Searching for the best lower bound from a fixed number of operators: 6 electrons in 5 orbitals of acrylic acid with its O4–C3–O5–H9 dihedral at 0°

Acrylic acid (C₃H₄O₂, SMILES C=CC(=O)O, with its heavy atoms numbered from the left), with its O4–C3–O5–H9 dihedral at 0°. Bond lengths in Å: C2–C3 1.48; C3–O5 1.34. We keep 6 electrons in 5 atom-centred combinations of RHF/6-31G orbitals, and freeze the other 32. They are 1 = sp(C3→O5), 2 = sp(O5→C3), 3 = sp(C2→C3), 4 = sp(C3→C2), 5 = sp(O5).

Let a_p and b_p remove an up and a down electron from orbital p, and E_pq = a_p†a_q + b_p†b_q. Then H = Σ h_pq E_pq + ½ Σ (pq|rs) (E_pq E_rs − δ_qr E_ps) is defined by these rounded integrals, with h_pq = h_qp and (pq|rs) = (qp|rs) = (rs|pq). Any others are set to zero. That can drop small repulsion integrals, apart from their mean field, which we add to h. With that and the rounding, this H is only a model of the active space. Energies are in millihartree.
h11 = −2799, h22 = −3615, h33 = −2094, h44 = −2672, h55 = −3379, h12 = −585, h13 = −34, h14 = −245, h15 = −76, h23 = −52, h24 = −23, h25 = −300, h34 = −530, h35 = −17, h45 = −36
(11|11) = 802, (11|22) = 553, (11|33) = 373, (11|44) = 652, (11|55) = 395, (22|22) = 1046, (22|33) = 275, (22|44) = 399, (22|55) = 732, (33|33) = 803, (33|44) = 515, (33|55) = 246, (44|44) = 846, (44|55) = 315, (55|55) = 895
(12|12) = 16, (13|13) = 6, (14|14) = 61, (15|15) = 11, (24|24) = 4, (25|25) = 60, (34|34) = 14, (45|45) = 2
(11|12) = 35, (11|13) = 18, (11|14) = 25, (11|15) = −51, (11|24) = 4, (11|25) = 27, (11|34) = −8, (11|35) = −2, (11|45) = −4, (22|12) = 13, (22|13) = 12, (22|14) = 35, (22|15) = −2, (22|23) = 3, (22|24) = −32, (22|25) = 57, (22|34) = −2, (22|35) = 9, (22|45) = 3, (33|13) = −36, (33|14) = 12, (33|15) = −8, (33|23) = 3, (33|24) = 11, (33|25) = 18, (33|34) = 16, (33|35) = −6, (33|45) = −10, (44|12) = 4, (44|13) = −4, (44|14) = 16, (44|15) = −33, (44|24) = 19, (44|25) = 26, (44|34) = 20, (44|35) = −3, (44|45) = −18, (55|12) = −13, (55|13) = 6, (55|14) = 31, (55|15) = 33, (55|23) = 6, (55|24) = −24, (55|25) = 21, (55|35) = 14, (55|45) = 2
(12|14) = 8, (12|15) = −5, (12|25) = 6, (13|14) = −4, (13|15) = −3, (13|34) = −3, (14|15) = 3, (14|24) = −4, (14|25) = 10, (14|34) = 3, (14|35) = 2, (14|45) = −3, (15|25) = −6, (15|34) = 2, (23|25) = 2, (24|25) = 2, (25|35) = 3, (25|45) = −4

E₀ is the lowest energy of this finite-basis H for 6 electrons with total spin 0. ⟨H⟩ is linear in the moments γ_pq = ⟨E_pq⟩ and Γ(pq|rs) = ⟨E_pq E_rs⟩ − δ_qr γ_ps, the spin-free one- and two-electron reduced density matrices (RDMs). As H is real, we can take the state to be real, with γ_pq = γ_qp and Γ(pq|rs) = Γ(rs|pq) = Γ(qp|sr). Minimizing ⟨H⟩ over all values of the moments that meet a chosen set of necessary conditions is a semidefinite program, and gives a lower bound (the variational 2-RDM method, or bootstrap).

Our operators are the excitations E_pq, the triplet excitations M_pq = √6 b_p†a_q, the singlet pairs S_pq = b_q a_p + b_p a_q, the triplet pairs T_pq = √6 a_q a_p, the hole pairs S† and T†, and c_p = √2 a_p and c†. The square roots only clear fractions. Averaging a state over all directions of its spin leaves γ and Γ unchanged, so we always do so, for trial states too. Then γ and Γ determine the averages of our operators' products, through ⟨a_p†a_q⟩ = γ_pq/2, ⟨a_p†b_r†b_s a_q⟩ = [2Γ(pq|rs) + Γ(ps|rq)]/6 and ⟨a_p†a_r†a_s a_q⟩ = [Γ(pq|rs) − Γ(ps|rq)]/6, and the same with a and b exchanged.

The N-representability conditions that we impose are:
- Sum rules, two for the number of electrons and one for the total spin: Σ γ_pp = 6, Σ_r Γ(pq|rr) = 5γ_pq and Σ_r Γ(pr|rq) = −γ_pq.
- The square O†O has ⟨O†O⟩ ≥ 0 for every real combination O of the operators in a chosen basis, so that their moment matrix ⟨A†B⟩ is positive semidefinite. It has a block for each type of operator, and the constant 1 counts as type E. Complete blocks give the P (S, T), Q (S†, T†) and G (E, M) conditions.

For a cubic operator O, the three-body terms cancel in the anticommutator {O†, O} = O†O + OO†, which we take as its square. So ⟨{O†, O}⟩ ≥ 0 is one more condition on the same moments (Erdahl). Cubic operators in the basis get blocks of their own, with entries ⟨{A†, B}⟩. The blocks Ec and Ma hold the products E_pq c_r (spin 1/2) and M_pq a_r (spin 3/2), and if complete they give the T2 condition. Sc and Ta hold S_pq c_r (spin 1/2) and T_pq a_r (spin 3/2), and give T1. Not all are independent, as S_pq c_r + S_qr c_p + S_rp c_q = 0.

This H is small enough to diagonalize, so we do that first. To make a trial state, we take the main kets of the exact lowest state, and optimize and round their amplitudes. This trial state, which we don't normalize, gives an upper bound. In its kets, pq creates the singlet pair a_p†b_q† + a_q†b_p†, and pp creates a_p†b_p†.
ψ = 1000|22 34 55⟩ + 941|22 44 55⟩ + 875|12 34 55⟩ + 790|22 33 55⟩ + 773|12 44 55⟩ + 722|12 33 55⟩ + 539|11 34 55⟩ + 475|11 33 55⟩ + 456|11 44 55⟩ − 61|22 35 44⟩ − 59|23 44 55⟩ + 46|22 33 45⟩ − 42|12 35 44⟩ − 36|11 23 55⟩ + 36|24 33 55⟩ + 33|12 33 45⟩ − 29|13 44 55⟩ − 29|15 22 33⟩ − 28|11 22 34⟩ − 26|11 22 33⟩ − 26|11 22 55⟩ − 24|11 25 44⟩ − 23|15 22 34⟩ − 22|11 22 44⟩ − 21|11 24 55⟩ − 21|11 35 44⟩ + 18|13 22 55⟩ + 17|11 33 45⟩ + 16|14 23 55⟩ + 16|14 33 55⟩ − 13|11 25 34⟩ − 10|33 44 55⟩ − 9|14 22 35⟩ + 7|11 24 35⟩ − 4|11 25 33⟩ + 3|13 22 44⟩ − 3|14 22 33⟩ + 3|14 22 55⟩
Its energy is U ≈ −12916.953, and its correlation energy, counted from the determinant of its most occupied natural orbitals, is 28. The orbitals hold 0.74, 1.26, 0.96, 1.04 and 2.00 electrons. By the gap we mean U minus the lower bound, and by a gain or loss a rise or fall of the lower bound. We also use E₀ to judge our progress and decide when to stop.

We start with every linear and quadratic operator in the basis. The bound is then −12917.631.

We may add 15 operators, and want the smallest gap. We first choose them greedily. At each step we look for single operators or small groups that would rule out the current minimizer, and shortlist them, mainly by cheap estimates that use ψ. We try each candidate by solving again, and keep the one that raises the bound most per operator. Those that we show or work through are picked afterwards: the winner, and a sample that favours large gains and violations. Choices are made before rounding, and ties or very near ties are broken arbitrarily. Gains, losses and computed bounds follow from the rounded gaps, so a very small gain or loss shows as zero. Moments, matrix entries, weights and other diagnostics are each rounded from unrounded values, so they can disagree in the last digits, or show as zero when small. Numbers are computed in floating point unless they are called proved. Proved bounds are rounded outwards, and the windows between them come from the printed numbers, as do percentages. By the minimizer we mean the optimal moments, taken near their analytic centre if they aren't unique.

The dual solution is a certificate: it writes ⟨H⟩ as the bound plus nonnegative terms, such as weighted squares. A term's slack is its value in ψ, so the slacks add up to the gap and show where the bound, or ψ, falls short. In a tight certificate, an operator's square can therefore have a large weight only if the operator nearly annihilates ψ. A certificate's split into squares isn't unique, so squares that we quote in different places can come from different splits. If a square averages to −v at the minimizer, forcing it up to zero should raise the bound by about kv²/2, where k is its stiffness. A new operator often gains more than that, since it allows other squares too. One extra solve gives the stiffness of every square: 1/k = gᵀ(∇²Φ)⁻¹g, where g is the gradient of that average with respect to the independent moments, and Φ = −μ Σ log det is the interior-point solver's barrier, summed over the blocks and scalar inequalities, at the central path's point with μ = gap/200.

Step 1. The gap is 0.678. We try 7 candidates, and show 6.
Slack in each block or other part of the certificate, leaving out any that rounds to zero: E 0.38, M 0.17, S 0.03, S† 0.06, T† 0.04.
Terms with most slack, taking at most one from each block: the square of E44 + 0.92 E33 + 0.34 E23 − 1.43 + … with weight 261 has 0.26; the square of M44 − 0.96 M11 − 0.76 M22 + 0.54 M33 + … with weight 34 has 0.14.
add | lowest eigenvector of the enlarged matrix | eigenvalue −v | eigenvector's square in ψ | k | kv²/2 | gain
M11a3, M12a4, M22a4, M33a4, M43a4 | 0.8 M43a4 + 0.5 M33a4 + 0.2 M11a3 − 0.2 M12a4 + … | −0.00067 | 0.0016 | 78000 | 0.018 | 0.016
M13a4, M23a4, M31a3, M32a4, M42a4 | 0.9 M23a4 + 0.4 M13a4 + 0.2 M32a4 − 0.2 M31a3 + … | −0.00042 | 0.0014 | 74000 | 0.007 | 0.007
S13c4, S14c3, S23c4, S24c3 | 0.6 S14c3 − 0.6 S13c4 + 0.3 S23c4 − 0.3 S24c3 | −0.00039 | 0.0018 | 52000 | 0.004 | 0.004
S13c4, S14c3, S23c4, S24c3, S44c2 | 0.8 S14c3 − 0.5 S13c4 + 0.3 S23c4 − 0.2 S24c3 + … | −0.0012 | 0.0017 | 43000 | 0.031 | 0.034
S13c4, S22c4, S23c1, S33c4, S35c4 | S33c4 − 0.1 S23c1 + 0.08 S35c4 + 0.05 S13c4 + … | −0.00073 | 0.0011 | 81000 | 0.022 | 0.021
S13c4, S23c1, S33c4, S35c4 | S33c4 + 0.08 S35c4 + 0.05 S13c4 − 0.04 S23c1 | −0.00020 | 0.0012 | 88000 | 0.002 | 0.002
We keep S13c4, S14c3, S23c4, S24c3 and S44c2. The new certificate has S44c2 in the square of S14c3 − 0.67 S13c4 + 0.41 S23c4 + 0.18 S44c2 + …, with weight 32.

Step 2. The gap is 0.644. We try 43 candidates, and show 6.
add | eigenvector | −v | in ψ | k | kv²/2 | gain
S11c3 | 0.7 S14c3 − 0.5 S13c4 + 0.4 S23c4 + 0.03 S11c3 + … | −0.0010 | 0.00073 | 180000 | 0.090 | 0.073
S11c4 | 0.7 S14c3 − 0.5 S13c4 + 0.3 S23c4 − 0.022 S11c4 + … | −0.00077 | 0.0012 | 250000 | 0.074 | 0.056
S22c3 | 0.7 S14c3 − 0.5 S13c4 + 0.4 S23c4 + 0.021 S22c3 + … | −0.00044 | 0.0011 | 290000 | 0.028 | 0.024
S24c1 | 0.7 S14c3 − 0.5 S13c4 + 0.4 S23c4 − 0.04 S24c1 + … | −0.00063 | 0.0010 | 240000 | 0.048 | 0.039
S44c5 | 0.8 S14c3 − 0.5 S13c4 + 0.3 S23c4 + 0.01 S44c5 + … | −0.00020 | 0.0014 | 570000 | 0.011 | 0.011
S45c2 | 0.8 S14c3 − 0.5 S13c4 + 0.3 S23c4 − 0.012 S45c2 + … | −0.00016 | 0.0016 | 690000 | 0.009 | 0.008
We keep S11c3, which takes three electrons from sp(C3→O5) and sp(C2→C3).

In tables, O combines the new operators, and perhaps some already in the basis, so that its square has a negative average at the minimizer.

Steps 3 to 7, showing only what we keep:
step | gap | add | O | ⟨{O†, O}⟩ | in ψ | gain
3 | 0.571 | S33c4 | S14c3 − 0.7 S13c4 + 0.7 S33c4 + 0.4 S23c4 − 0.28 S24c3 + 0.15 S44c2 | −0.00091 | 0.0022 | 0.038
4 | 0.533 | S14c2, S22c4, S23c1, S44c3 | S33c4 + 0.5 S44c3 − 0.44 S23c1 − 0.21 S22c4 − 0.15 S14c2 + 0.07 S13c4 | −0.0019 | 0.0027 | 0.118
5 | 0.415 | S13c5 | S14c3 − 0.65 S13c4 + 0.18 S44c2 + 0.1 S24c3 + 0.07 S13c5 − 0.02 S22c4 | −0.00053 | 0.0015 | 0.048
6 | 0.367 | S15c3, S44c1 | (no short one found with round coefficients and a sizeable violation) | – | – | 0.066
7 | 0.301 | S44c5 | S44c3 − 0.7 S33c4 + 0.09 S44c5 − 0.07 S14c3 + 0.07 S44c1 − 0.04 S14c2 | −0.00065 | 0.00090 | 0.037

With 15 operators added, the bound is −12917.217 and the gap is 0.264.

Later choices can make earlier ones redundant, so we next try swaps. We take out each of the added operators in turn, try up to 20 likely others in its place, and list the best of them. For up to seven rounds we make the best swap, unless it gains very little. After the first round, a table may show only the best swap and a random sample of the others.

Swap 1. The gap is 0.264.
Slack by part: E 0.087, M 0.019, S 0.018, S† 0.051, T† 0.022, Sc 0.067.
take out | gap without it | put in | gap then
S11c3 | 0.326 | S22c3 | 0.242
S13c4 | 0.387 | S34c1 | 0.264
S13c5 | 0.350 | S35c1 | 0.264
S14c2 | 0.324 | S11c4 | 0.271
S14c3 | 0.382 | S34c1 | 0.264
S15c3 | 0.315 | S25c3 | 0.262
S22c4 | 0.310 | S11c4 | 0.246
S23c1 | 0.315 | S12c3 | 0.270
S23c4 | 0.317 | S34c2 | 0.264
S24c3 | 0.314 | S34c2 | 0.264
S33c4 | 0.329 | S22c1 | 0.296
S44c1 | 0.329 | S11c4 | 0.283
S44c2 | 0.330 | S12c3 | 0.278
S44c3 | 0.309 | S11c4 | 0.268
S44c5 | 0.301 | S35c4 | 0.270
We swap S11c3 for S22c3.

Swap 2. The gap is 0.242.
Terms with most slack: the square of E21 + 0.83 E11 − 0.82 E22 + 0.82 E33 + … with weight 145 has 0.031; the square of S14c3 − 0.86 S13c4 + 0.74 S23c4 − 0.55 S24c3 + … with weight 36 has 0.028.
take out | gap without it | put in | gap then
S13c4 | 0.412 | S34c1 | 0.242
S13c5 | 0.342 | S35c1 | 0.242
S22c4 | 0.287 | S11c4 | 0.230
S23c4 | 0.302 | S34c2 | 0.242
S24c3 | 0.303 | S34c2 | 0.242
S33c4 | 0.325 | S11c2 | 0.292
We swap S22c4 for S11c4.

Swap 3. The gap is 0.230.
take out | gap without it | put in | gap then
S11c4 | 0.287 | S11c2 | 0.241
S15c3 | 0.302 | S35c1 | 0.230
S23c1 | 0.327 | S12c3 | 0.244
S44c1 | 0.285 | S35c4 | 0.252
S44c5 | 0.275 | S35c4 | 0.226
We swap S44c5 for S35c4.

Swap 4. The gap is 0.226.
take out | gap without it | put in | gap then
S11c4 | 0.302 | S11c2 | 0.253
S13c4 | 0.381 | S34c1 | 0.226
S13c5 | 0.332 | S35c1 | 0.226
S14c2 | 0.263 | S12c3 | 0.233
S14c3 | 0.390 | S34c1 | 0.226
S15c3 | 0.305 | S35c1 | 0.226
S22c3 | 0.332 | S11c3 | 0.259
S23c1 | 0.349 | S12c3 | 0.244
S23c4 | 0.316 | S34c2 | 0.226
S24c3 | 0.323 | S34c2 | 0.226
S33c4 | 0.344 | S11c2 | 0.311
S35c4 | 0.275 | S44c5 | 0.230
S44c1 | 0.276 | S12c3 | 0.248
S44c2 | 0.305 | S33c2 | 0.255
S44c3 | 0.261 | S12c3 | 0.234
These swaps would gain very little, if anything, so we stop.

A greedy search favours the blocks that it has already opened. So for each block that lacks more than 5 operators at the start, we also try filling it first, and using the others only once it stops gaining. In both stages we undo any last steps that gain little per operator. These are the operators picked, with the gap after each:
Block Ec first: we find no operator or small group in it that is worth adding.
Block Ma first: M11a3, M12a4, M22a4, M33a4 and M43a4 → 0.662; M41a3 → 0.605; M11a5, M21a2 and M23a4 → 0.473; M23a5 and M31a3 → 0.381; M42a3 → 0.289; M32a3 → 0.242; M21a5 and M32a4 → 0.185.
Block Sc first: we end with the same operators as the greedy search.
Block Ta first: we find no operator or small group in it that is worth adding.
We also try a beam search, with a tighter shortlist. It extends each basis by only its most promising candidates, and keeps the best four such bases of each size, counting those with equal gaps as one. It picks these, with the gap after each: M11a3, M31a3, M33a4 and M43a4 → 0.669; M34a5 → 0.629; M21a2 → 0.565; M23a4 → 0.507; M12a5 → 0.445; M23a5 → 0.384; M42a3 → 0.308; M42a4 → 0.265; M41a3 → 0.243; M32a4 → 0.218; M21a5 → 0.194; M53a4 → 0.180.

We can also work downwards, by completing blocks and then repeatedly dropping the new operators that the certificate needs least, until few enough are left:
blocks completed | new operators | gap with them all | left after pruning | gap
Ec | 125 | 0.014 | E11c4, E13c1, E14c1, E22c3, E22c4, E23c2, E24c2, E33c1, E33c3, E34c3, E43c4, E44c3, E44c4, E53c5, E54c5 | 0.678
Ma | 50 | 0.042 | M11a2, M11a3, M12a3, M12a5, M13a4, M21a2, M21a5, M23a4, M23a5, M31a3, M31a4, M32a4, M33a4, M41a3, M43a4 | 0.206
Sc | 50 | 0.053 | S11c2, S11c3, S11c5, S12c5, S13c4, S14c3, S22c1, S22c4, S24c1, S25c1, S33c2, S33c4, S44c2, S44c5, S45c1 | 0.474

The best choice that we kept is M11a3, M12a5, M21a2, M21a5, M23a4, M23a5, M31a3, M32a4, M33a4, M34a5, M41a3, M42a3, M42a4, M43a4 and M53a4, with a gap of 0.180 against the greedy 0.264. It has 0 operators in common with the greedy choice.

Completing every cubic block would leave a gap of 0.014.

The sum-of-squares certificate for the conditions that we chose, rounded to rational numbers and verified in exact arithmetic, proves E₀ ≥ −12917.134. These are some of its main squares:
weight | operator | slack
251 | E44 − 0.64 E43 + 0.59 E34 − 0.93 + … | 0.017
196 | E21 + 0.9 E11 − 0.78 E22 − 0.64 + … | 0.029
107 | S34† + 0.61 S44† + 0.56 S33† + 0.23 S22† + … | 0.003
86 | S12† + 0.81 S22† + 0.61 S25† + 0.42 S11† + … | 0.007
193 | M23a4 + 0.65 M21a2 − 0.12 M53a4 − 0.12 M31a3 + … | 0.027
70 | M43a4 − 0.88 M21a2 + 0.28 M33a4 − 0.21 M53a4 + … | 0.021
The operator E21 − 0.8 E22 takes an electron from the antibonding combination of sp(C3→O5) and sp(O5→C3), φ1 − 0.8φ2 (where φ_p is orbital p), which holds only 0.015 electrons. So its square averages to only 0.028 in ψ, against 1.3 for E21 alone.
The operator S34† + S33† puts an electron into the bonding combination of sp(C3→C2) and sp(C2→C3), φ4 + φ3, which already holds 1.99 electrons. So its square averages to only 0.012 in ψ, against 1.1 for S34† alone.
The operator S12† + 0.8 S11† puts an electron into the bonding combination of sp(O5→C3) and sp(C3→O5), φ2 + 0.8φ1, which already holds 1.99 electrons. So its square averages to only 0.009 in ψ, against 1.1 for S12† alone.

With the trial state, we have proved −12917.134 ≤ E₀ ≤ −12916.953, a window of 0.181, or 0.65% of ψ's correlation energy. Our earlier diagonalization gave E₀ ≈ −12916.967, so the lower bound is off by 0.167 and the upper by 0.014.